Lowest energy at 5 flux quanta per cell in a rectangular lattice with plane group p2mg

A spinless charge in the infinite plane has H = (−i∇ − A)² + V, with

V = −0.6 C₁ − 0.5 C₂
C₁ = sin x sin y
C₂ = cos 2x cos y

The coordinates are the phases bᵢ·r of the cell's reciprocal basis, so ∇² = ∂x² + 2∂y², with energies in units of ħ²b₁²/2m. Reciprocal vectors G = (h, j) have integer entries, and |G|² = h² + 2j². Lengths are in units of 1/b₁. The field B = curl A is uniform, and B times the cell's area is 2π × 5. Bound the bottom E₀ of the spectrum.

Bounds are rounded outwards (lower ones down, upper ones up) unless marked ≈, and the factors exp(−X/2) and √(1 − exp(−X)) below are rounded up. Percentages come from the printed numbers.

The cell's area is 4π²/√2, so B ≈ 1.125395, and without V the Landau levels are (2n + 1)B. Term by term V ≥ −(0.6×1 + 0.5×1) = −1.1, and subdividing the cell proves V ≥ v = −0.782. Hence E₀ ≥ B + v ≥ 0.343. By the diamagnetic inequality, E₀ is also at least its value with no field, which plane waves put above −0.041. To mix the two, let K = (−i∇ − A)² ≥ B and write H = 0.8K + (0.2K + V). The bracket is at least the bottom of −0.2∇² + V, which plane waves put above −0.180. So E₀ ≥ 0.8B − 0.180 ≥ 0.720, better than either.

Let P project on the lowest Landau level. It turns a wave exp(iG·r) into exp(−X/2) times a unitary, with X = |G|²/2B. These are the waves of V and V²:

wave | G² | sum of coefficients' sizes ≤ | X | exp(−X/2) ≤
C₁ | 3 | 1 | 1.333 | 0.514
C₂ | 6 | 1 | 2.67 | 0.264
C₃ = cos 2x | 4 | 1 | 1.777 | 0.412
C₄ = cos 2y | 8 | 1 | 3.55 | 0.170
C₅ = sin x sin 2y | 9 | 1 | 4.00 | 0.136
C₆ = cos 2x cos 2y | 12 | 1 | 5.33 | 0.070
C₇ = cos 4x | 16 | 1 | 7.11 | 0.029
C₈ = sin 3x sin 2y | 17 | 1 | 7.55 | 0.023
C₉ = cos 4x cos 2y | 24 | 1 | 10.7 | 0.005

So ‖PVP‖ ≤ 0.6×0.514 + 0.5×0.264 = 0.4404. Each wave leaks out of the level with amplitude √(1 − exp(−X)), so the squared coupling to higher levels is at most (0.6×0.859 + 0.5×0.965)² ≤ 0.996. It's also at most ‖PV²P‖, and
V² = 0.1525 − 0.09 C₃ − 0.0275 C₄ − 0.15 C₅ + 0.09 C₆ + 0.0625 C₇ + 0.15 C₈ + 0.0625 C₉
makes that at most 0.1525 + 0.09×0.412 + 0.0275×0.17 + 0.15×0.136 + 0.09×0.07 + 0.0625×0.029 + 0.15×0.023 + 0.0625×0.005 ≤ 0.227. The two blocks of H are at least B − 0.4404 ≥ 0.6849 and 3B + v ≥ 2.5941. The 2×2 matrix with that diagonal and squared coupling 0.227 gives E₀ ≥ 0.572, which is no improvement. From above, the level's Gaussian state damps each wave by exp(−X). Centred at (1/2, 1/2)π, where C₁ ≈ 1.00 and C₂ ≈ 0, it gives E₀ ≤ 0.968.

The unitaries for (1, 0) and (0, 1) commute up to exp(±2πi × 1/5), so they reduce to 5×5 clock and shift matrices, times phases exp(iθ₁) and exp(iθ₂). Now let P keep N levels. At each θ, Ritz's method gives an upper bound. Any E < (2N + 1)B + v is a lower one if no eigenvalue falls below it on subtracting [PV²P − (PVP)²]/[(2N + 1)B + v − E] (Schur). The best state's energy is stationary in θ, so a grid of half-spacing δ misses it by at most ½Σ|V(G)|(|h| + |j|)²δ² ≈ 3.45δ², an allowance that the lower bounds include.

N | (2N + 1)B + v | E₀ ≥ | E₀ ≤ | width/(B − E₀) | allowance for θ | time
1 | 2.59 | 0.837 | 0.899 | 25% | 0.00047 | 0.7 s
2 | 4.84 | 0.868 | 0.891 | 9.2% | 0.00047 | 0.8 s
4 | 9.35 | 0.8753 | 0.8791 | 1.5% | 0.00047 | 0.99 s
8 | 18.35 | 0.87594 | 0.87645 | 0.20% | 0.00047 | 2.0 s

So 0.87594 ≤ E₀ ≤ 0.87645, and the lattice lowers the energy by between 0.24894 and 0.24946. The lowest level's upper bound alone finds 91% of the proved 0.24894. At other fields:

flux quanta | B | E₀ | B − E₀
0 | 0 | [−0.041, −0.040] | [0.040, 0.041]
3 | 0.6752 | [0.503, 0.504] | [0.171, 0.173]
5 | 1.125395 | [0.87594, 0.87645] | [0.24894, 0.24946]
10 | 2.2508 | [1.874, 1.876] | [0.374, 0.377]